Extended Bose–Hubbard model on the face-centred cubic lattice at filling 1/2

Each site of the infinite face-centred cubic lattice holds any number of bosons, n = b†b. A site has 12 neighbours.
H = −Σ_⟨ij⟩ K_ij + (3/2) Σ_⟨ij⟩ n_i n_j + Σ u_i, with K_ij = b_i†b_j + h.c. and u = 20n(n − 1).
Bound e, the lowest energy per site at mean density ⟨n⟩ = 1/2.

Bounds and percentage ranges are rounded outwards (lower ends down, upper ends up). Gaps and other percentages come from the printed numbers.

Anderson's bound writes H as a sum of overlapping cluster Hamiltonians h, each at least its lowest level. Single bonds need no chemical potential here. Each h conserves N = Σ n, so small N can be diagonalized (levels at or near the minimum are rounded down, to certified floors). For the tail of large N, h is bounded by a sum of one-site floors, since ±K_ij ≤ n_i + n_j, and n_i n_j ≥ 0.
A bond has h = −K₁₂ + (3/2)n₁n₂ + (1/12)(u₁ + u₂). On |1, 1⟩, |2, 0⟩ (symmetrized) it is [3/2, −2; −2, 10/3]. For N = 0…2 the lowest levels are 0, −1.0001, 0.217. For whole n the floor is (5/3)n² − (8/3)n ≥ 2n − 3 on each end, so h ≥ 2N − 6, which is at least 0 from N = 3 on. So e ≥ 6 × (−1.0001) ≥ −6.001.

For the star of bonds around a site, let h be 0.54u − 2.62n at the centre, plus the mean of 0.46u − 2.68n − 6K + 9n n_centre over its 12 neighbours. For N = 0…10 the lowest levels are 0, −3.528, −4.023, −4.356, −4.578, −4.715, −4.779, −4.7798, −4.721, −4.604, −4.425, and none is below −4.173 from there to N = 26. For whole n the floor is 10.8n² − 19.42n ≥ 2n − 10.62 on the centre and (23/30)n² − 1.49n ≥ 2n − 587/150 on each of 12 tips, so h ≥ 2N − 57.58, which is at least −3.58 from N = 27 on. The stars add up to H with u replaced by u − 5.3n, so e ≥ 2.65 − 4.7798 ≥ −2.130.

Trial states bound e from above. The best Gutzwiller product of one-site states that was found has probabilities P(0), P(1), … ≈ 0.520, 0.461, 0.019, <0.001, … with |⟨b⟩| = 0.63. From its unrounded amplitudes, on-site energy 0.7917, neighbours' interaction 2.25 and hopping −4.7005 give e ≤ −1.658. Products of clusters of 2 sites, holding 1/12 of the bonds, give −1.674. Those of 3 sites, holding 1/6 of the bonds, give −1.690. Those of 4 sites, holding 1/4 of the bonds, give −1.707.

In the table, a cluster's bonds first have equal weights within a class, each with its share of its ends. Then each u, n, K_ij and n_i n_j gets its own weight. The chemical potential is optimized for every entry. Sectors up to the listed N are certified one by one, on symmetric states, which hold the lowest level by Perron–Frobenius. A 4-clique is four mutually bonded sites, and also counts as two triangles on one bond. Gaps from the reweighted bounds to −1.707 are relative to T = 4.70, the size of the hopping energy in the cluster product.
clusters | sites | N ≤ | states in the largest sector | e ≥ (equal) | e ≥ (reweighted) | gap | seconds
bonds | 2 | 24 | 13 | −6.001 | −6.001 | 91% | 0.07
triangles | 3 | 5 | 5 | −3.482 | −3.482 | 38% | 0.03
4-cliques | 4 | 6 | 9 | −3.396 | −3.396 | 36% | 0.03
two triangles on one bond | 4, 4, 4 | 6 | 30 | −3.446 | −3.396 | 36% | 0.3
stars | 13 | 27 | 12972 | −2.137 | −2.130 | 9.0% | 7

Once averaged over the lattice's symmetries, a state has the same ⟨n⟩, ⟨u⟩ and ⟨K⟩ throughout each class, and reweighting exploits that. The optimum of the equally weighted stars has these uncertified averages:
part | averages | its best share of the class's u or K
α: 1 site of degree 12 | ⟨n⟩ = 0.55, ⟨u⟩ = 0.92 | 0.54
β: 12 sites of degree 1 | ⟨n⟩ = 0.45, ⟨u⟩ = 0.60 | 0.46
12 bonds α–β | ⟨K⟩ = 0.82 | 1.00
After reweighting, ⟨u⟩ = 0.75 on sites and ⟨K⟩ = 0.82 on bonds. Leaving the weights of n or of u unoptimized gives −2.130 or −2.132. With all weights free, also making equivalent sites agree on every P(n) up to n = 4 adds nothing visible. At the reweighted optimum (−2.130) the 13-site cluster has N = 6 and 7 with weights 0.50 and 0.50, and P(n) ≈ 0.519, 0.463, 0.018, <0.001, … on a site of degree 12, against 0.520, 0.461, 0.019, <0.001, … in the cluster product. Thus −2.130 ≤ e ≤ −1.707, and the Gutzwiller bound is too high by 1.0% to 11% of T.

With the hopping scaled by s, using reweighted 4-cliques:
s | e ≥ | Gutzwiller e ≤ | its largest |⟨b⟩|
1/4 | 0.421 | 1.443 | 0.54
1/2 | −0.779 | 0.516 | 0.57
3/4 | −2.060 | −0.524 | 0.60
5/4 | −4.770 | −2.867 | 0.64
3/2 | −6.170 | −4.132 | 0.66
2 | −9.024 | −6.776 | 0.67
As e is concave in s, the true hopping energy at s = 1 is at least (−9.024 + 1.707)/1 = −7.317 and at most (−1.707 − 0.421)/0.75 < −2.837.